Weighted cluster bounds for the Emery model on the CuO₃ chain

Spin-½ holes move on an infinite one-dimensional lattice with sites A, B, C and D in each cell. A is copper, and the rest oxygen. Each cell's bonds, with the far end's cell offset in brackets, are of two types:
  α (Cu–O): A–B, B–A(1)
  β (Cu–O): A–C, A–D
Coordination numbers are 4 for A, 2 for B, and 1 for C and D.

  H = Σ_bonds [−t T_ij + V n_i n_j] + Σ_sites [U d_i + ε n_i],

with T_ij = Σ_σ (c†_iσ c_jσ + h.c.), n_i = n_i↑ + n_i↓ and d_i = n_i↑ n_i↓. Here t = 1 and V = 0.5; U = 10, ε = 0 on A; U = 4, ε = 4 on B, C and D. There are n = 1/4 holes per site, or 1 per cell, and e is the ground-state energy per site. How well do clusters of 2 to 8 sites bound e from below?

Bounds are rounded outwards (lower ones down, upper ones up), and levels are rounded down unless marked “about”. Unless stated otherwise, gaps and percentages come from the printed numbers.

Single bonds. Sharing each site's terms equally among its bonds writes H − μ Σ n_i, with μ = −0.8, as a sum of two-site operators h.
  α, 2 per cell (1 = A, 2 = B): h = −T_12 + 0.5 n_1 n_2 + 2.5 d_1 + 2 d_2 + 0.2 n_1 + 2.4 n_2. Its covalent and two ionic singlets form [[3.1, −√2, −√2], [−√2, 2.9, 0], [−√2, 0, 6.8]]. With N = 0 to 4 holes the lowest levels are 0, 1.3 − 0.1√221 ≥ −0.1867, 1.3981, 7.15 − 0.05√689 ≥ 5.8375 and 11.7.
  β, 2 per cell (1 = A, 2 = C): h = −T_12 + 0.5 n_1 n_2 + 2.5 d_1 + 4 d_2 + 0.2 n_1 + 4.8 n_2. Its covalent and two ionic singlets form [[5.5, −√2, −√2], [−√2, 2.9, 0], [−√2, 0, 13.6]]. The levels are 0, 2.5 − 0.1√629 ≥ −0.0080, 2.2494, 8.5402 and 18.5.
A cell has ⟨Σ n_i⟩ = 1, so e ≥ [2 × (−0.1867) + 2 × (−0.008) − 0.8]/4 ≥ −0.2974.

Upper bounds come from trial states. Uncorrelated sites, filled at random so as to minimize just the on-site terms, have energy 0. A Hartree–Fock state in a doubled cell (local spins up to 0.43, hardly any net spin) gives e ≤ −0.20049. Matrix-product states of bond dimension 16, 40 and 100 give e ≤ −0.20246, −0.20249 and −0.20250. A gap is the distance from a lower bound to −0.20250, relative to the energy 0.20250 gained over the uncorrelated sites.

Anderson's clusters. Averaging a ground state over the lattice's symmetries keeps its energy and gives equivalent terms equal means. The equivalent sites are C ~ D. So if a cluster operator h has the same total coefficient, for each type of term, as one cell of H − μ Σ n_i, then 4e − μ = ⟨h⟩, which is at least the lowest level λ of h over all sectors of particle number and Sᶻ. Each bound has its own best μ, and a cluster's means refer to a mixture of the lowest states of h with the right density. The table gives the lower bound on e when each total is shared equally, and when the shares are optimized. Sites are named by position, so B1 is site B of cell 1.
row | sites | shape | bonds | largest sector | equal weights | optimized | gap | seconds
(a) | A0 B0 C0 | path | 1α 1β | 9 | −0.29057 | −0.29057 | 43% | <0.1
(b) | A0 B0 C0 D0 | star | 1α 2β | 36 | −0.29057 | −0.29057 | 43% | <0.1
(c) | A0 B0 C0 A1 | path | 2α 1β | 36 | −0.21856 | −0.21558 | 6.5% | <0.1
(d) | B0 A1 B1 C1 D1 | star | 2α 2β | 100 | −0.22121 | −0.22121 | 9.2% | <0.1
(e) | A0 B0 C0 D0 A1 C1 | tree | 2α 3β | 400 | −0.21235 | −0.21228 | 4.8% | 0.2
(f) | A0 B0 A1 B1 C1 D1 | tree | 3α 2β | 400 | −0.23275 | −0.21105 | 4.2% | 0.3
(g) | A0 B0 C0 D0 A1 C1 D1 | tree | 2α 4β | 1225 | −0.21121 | −0.21121 | 4.3% | 0.4
(h) | A0 B0 A1 B1 C1 D1 A2 | tree | 4α 2β | 1225 | −0.20743 | −0.20452 | 1.0% | 0.8
(i) | A0 B0 C0 D0 A1 B1 C1 D1 | tree | 3α 4β | 4900 | −0.23407 | −0.21103 | 4.2% | 4
(j) | A0 B0 C0 A1 B1 C1 D1 A2 | tree | 4α 3β | 4900 | −0.20838 | −0.20430 | 0.89% | 8
With equal weights (d), (f), (i) and (j) each lose to some smaller cluster. Optimized, (h) with 7 sites beats every equal-weight row.

Number the sites as listed, from 1. Row (c) has bonds α 12 24, β 13. Its optimized weights, at μ = −0.47, round to
  h = −0.97 T_12 − 1.03 T_24 − 2 T_13 + 5.01 d_1 + 4.99 d_4 + 4 d_2 + 8 d_3 + 0.69 n_1 n_2 + 0.31 n_2 n_4 + n_1 n_3 + 4.47 n_2 + 8.94 n_3 + 0.4 n_1 + 0.07 n_4.
With 0, 1, 2, … holes the lowest levels are about 0.00, −0.394, −0.392, 3.14, 7.86, 15.42, 25.95, 38.44, 57.76. The proved minimum gives e ≥ [−0.39378 − 0.47]/4 ≥ −0.21595. A separate certificate, not shown, has less rounded coefficients, and its own minimum over all particle numbers gives −0.21558.

Row (f) has bonds α 12 23 34, β 35 36. Its optimized weights, at μ = 0.26, round to
  h = −0.81 T_12 − 1.02 T_23 − 0.17 T_34 − 2(T_35 + T_36)/2 + 2.68 d_1 + 7.32 d_3 + 3.63 d_2 + 0.37 d_4 + 8(d_5 + d_6)/2 + 0.15 n_1 n_2 + 0.41 n_2 n_3 + 0.44 n_3 n_4 + (n_3 n_5 + n_3 n_6)/2 + 3.88 n_2 − 0.14 n_4 + 7.48(n_5 + n_6)/2 + 0.17 n_1 − 0.43 n_3.
The levels are about 0.00, −1.105, −1.104, −0.87, −0.23, 2.14, 5.28, 9.87, 15.07, 22.73, 30.83, 40.28, 51.92. The proved minimum gives e ≥ [−1.10540 + 0.26]/4 = −0.21135. A separate certificate with less rounded coefficients gives −0.21105.

Row (h) has bonds α 12 23 34 47, β 35 36. In its certificate, at μ = 0.81, h is the sum over rows of the coefficient times the average of the operators.
operators | equal share | mean at equal shares (uncertified) | optimized coefficient, rounded
T_ij on α bonds, total −2:
  T_12, T_47 | 1/2 | 0.41 | −0.713
  T_23, T_34 | 1/2 | 0.36 | −1.287
d_i on A, total 10:
  d_1, d_7 | 2/3 | 0.0006 | 1.37
  d_3 | 1/3 | 0.005 | 8.63
n_i n_j on α bonds, total 1:
  n_1 n_2, n_4 n_7 | 1/2 | 0.02 | 0.268
  n_2 n_3, n_3 n_4 | 1/2 | 0.04 | 0.732
n_i on A, total −0.81:
  n_1, n_7 | 2/3 | 0.84 | 0.096
  n_3 | 1/3 | 0.86 | −0.906
The terms that leave no choice add −2(T_35 + T_36)/2 + 4(d_2 + d_4)/2 + 8(d_5 + d_6)/2 + (n_3 n_5 + n_3 n_6)/2 + 3.19(n_2 + n_4)/2 + 6.38(n_5 + n_6)/2.
The levels are about 0.00, −1.591, −1.628, −1.628, −1.02, −0.35, 1.39, 3.87, 7.05, 11.04, 15.23, 19.84, 27.11, 35.67, 47.52. The proved minimum gives e ≥ [−1.62812 + 0.81]/4 = −0.20453. A separate certificate with less rounded coefficients gives −0.20452. Equal weights let ⟨T_12⟩ exceed ⟨T_23⟩ by 0.05, and the optimum brings both to about 0.37.

Reweighting (h) gains 0.00291, or 59% of its gap at equal weights. By the unrounded bounds of separate runs, reweighting only n_i n_j gives 38% of that gain, only d_i gives 34%, only T_ij gives 28% and only n_i gives 4%. Reweighting all but n_i n_j gives over 99%, all but d_i gives 48%, all but T_ij gives 86% and all but n_i gives 74%.

Result: −0.20430 ≤ e ≤ −0.20250, a gap of 0.89%. The lower bound comes from row (j), by a separate certificate that is not shown.